Anisotropic Rabi model: bounds on ⟨σz⟩

A doublet (σz = ±1, σ₊ = σ₋† = |↑⟩⟨↓|) couples to an untruncated oscillator a. In units of a's quantum,
H = a†a + 1.5σz + 1.5(aσ₊ + a†σ₋) + 0.2(a†σ₊ + aσ₋).
Enclose ⟨σz⟩ in the lowest of the states that H connects to |0,↑⟩ (no quanta).

Bounds are rounded outwards (lower ones down, upper ones up), and pivots are rounded down. Widths come from the printed numbers.

aσ₋ annihilates |0,↑⟩, and a†σ₋ and a†σ₊ alternately generate |0,↑⟩, |1,↓⟩, |2,↑⟩, |3,↓⟩, |4,↑⟩, …. In this chain d(n) = ⟨n|H|n⟩ and β(n) = ⟨n−1|H|n⟩², counting sites from 0.
|2j,↑⟩: d(2j) = 2j + 1.5, β(2j) = 0.04(2j).
|2j+1,↓⟩: d(2j+1) = (2j+1) − 1.5 = 2j − 0.5, β(2j+1) = 2.25(2j+1).
Thus d = 1.5, −0.5, 3.5, 1.5, 5.5, 3.5, 7.5, 5.5, … and β = 0, 2.25, 0.08, 6.75, 0.16, 11.25, 0.24, 15.75, ….

The lowest state is a trial state for H + εσz, whose lowest level therefore obeys E(ε) ≤ E(0) + ε⟨σz⟩. So E(0) is needed from above, and E(±ε) from below. The state ψ = (53, −100, 12, −11, 1) has Σψ² = 13075 and Σdψ² = 4213.5 − 5000 + 504 + 181.5 + 5.5 = −95.5, and the links subtract 2(5300√2.25 + 1200√0.08 + 132√6.75 + 11√0.16) ≥ 17273.5, so ⟨H⟩ ≤ (−95.5 − 17273.5)/13075 ≤ −1.3284. Its own value of σz, (2809 − 10000 + 144 − 121 + 1)/13075 ≈ −0.548, is no bound.

For ε = 0.05, d(2j) = 2j + 1.55 and d(2j+1) = 2j − 0.55. For any weight q > 0, a link can lower the energy by at most qψ(n)² + (β/q)ψ(n−1)², by a completed square. So H ≥ diag R, with R(n) = d(n) − q(n) − β(n+1)/q(n+1) and q(0) = 0. The weights q(2j) = 0.8(2j) and q(2j+1) = 0.9(2j+1) give
R(2j) = 2j + 1.55 − 0.8(2j) − 2.5 = 0.4j − 0.95,
R(2j+1) = 2j − 0.55 − 0.9(2j+1) − 0.05 = 0.2j − 1.5.
Beyond site 4, R(n) ≥ R(5) = −1.1 ≥ x = −1.3566, so there the pivots of H − x, eliminated inwards by p(n) = d(n) − x − β(n+1)/p(n+1), are at least q(n). From q(5) = 4.5, rounding down:
p(4): 6.9066 − 11.25/4.5 → 4.4066
p(3): 2.8066 − 0.16/4.4066 → 2.7702
p(2): 4.9066 − 6.75/2.7702 → 2.4699
p(1): 0.8066 − 0.08/2.4699 → 0.7742
p(0): 2.9066 − 2.25/0.7742 → 0.0003
All are positive, so E(0.05) ≥ −1.3566.

For ε = −0.05, d(2j) = 2j + 1.45 and d(2j+1) = 2j − 0.45. The same q gives R(2j) = 0.4j − 1.05 and R(2j+1) = 0.2j − 1.4. Beyond site 4, R(n) ≥ R(5) = −1 ≥ x = −1.3018, and from q(5) = 4.5:
p(4): 6.7518 − 11.25/4.5 → 4.2518
p(3): 2.8518 − 0.16/4.2518 → 2.8141
p(2): 4.7518 − 6.75/2.8141 → 2.3531
p(1): 0.8518 − 0.08/2.3531 → 0.8178
p(0): 2.7518 − 2.25/0.8178 → 0.0005
So E(−0.05) ≥ −1.3018.

Hence ⟨σz⟩ ≥ (−1.3566 + 1.3284)/0.05 = −0.564 and ⟨σz⟩ ≤ (−1.3284 + 1.3018)/0.05 = −0.532. With more digits in the energies:
last site kept | ε | lower | upper | width/range of σz
2 | ±0.1 | −0.71 | −0.38 | 0.17
2 | ±0.01 | −1.93 | 0.85 | 1.4
2 | ±0.001 | −14.4 | 13.3 | 14
4 | ±0.1 | −0.569 | −0.527 | 0.021
4 | ±0.01 | −0.563 | −0.534 | 0.015
4 | ±0.001 | −0.68 | −0.42 | 0.13
8 | ±0.1 | −0.567 | −0.529 | 0.019
8 | ±0.01 | −0.5504 | −0.5465 | 0.0020
8 | ±0.001 | −0.54869 | −0.54830 | 2.0e-4

The curvature −E″(0) ≈ 0.38 adds about 0.38|ε| to the width at small ε, while errors in the energies are divided by |ε|. From the row with last site 8 and ε = ±0.001, −0.54869 ≤ ⟨σz⟩ ≤ −0.54830.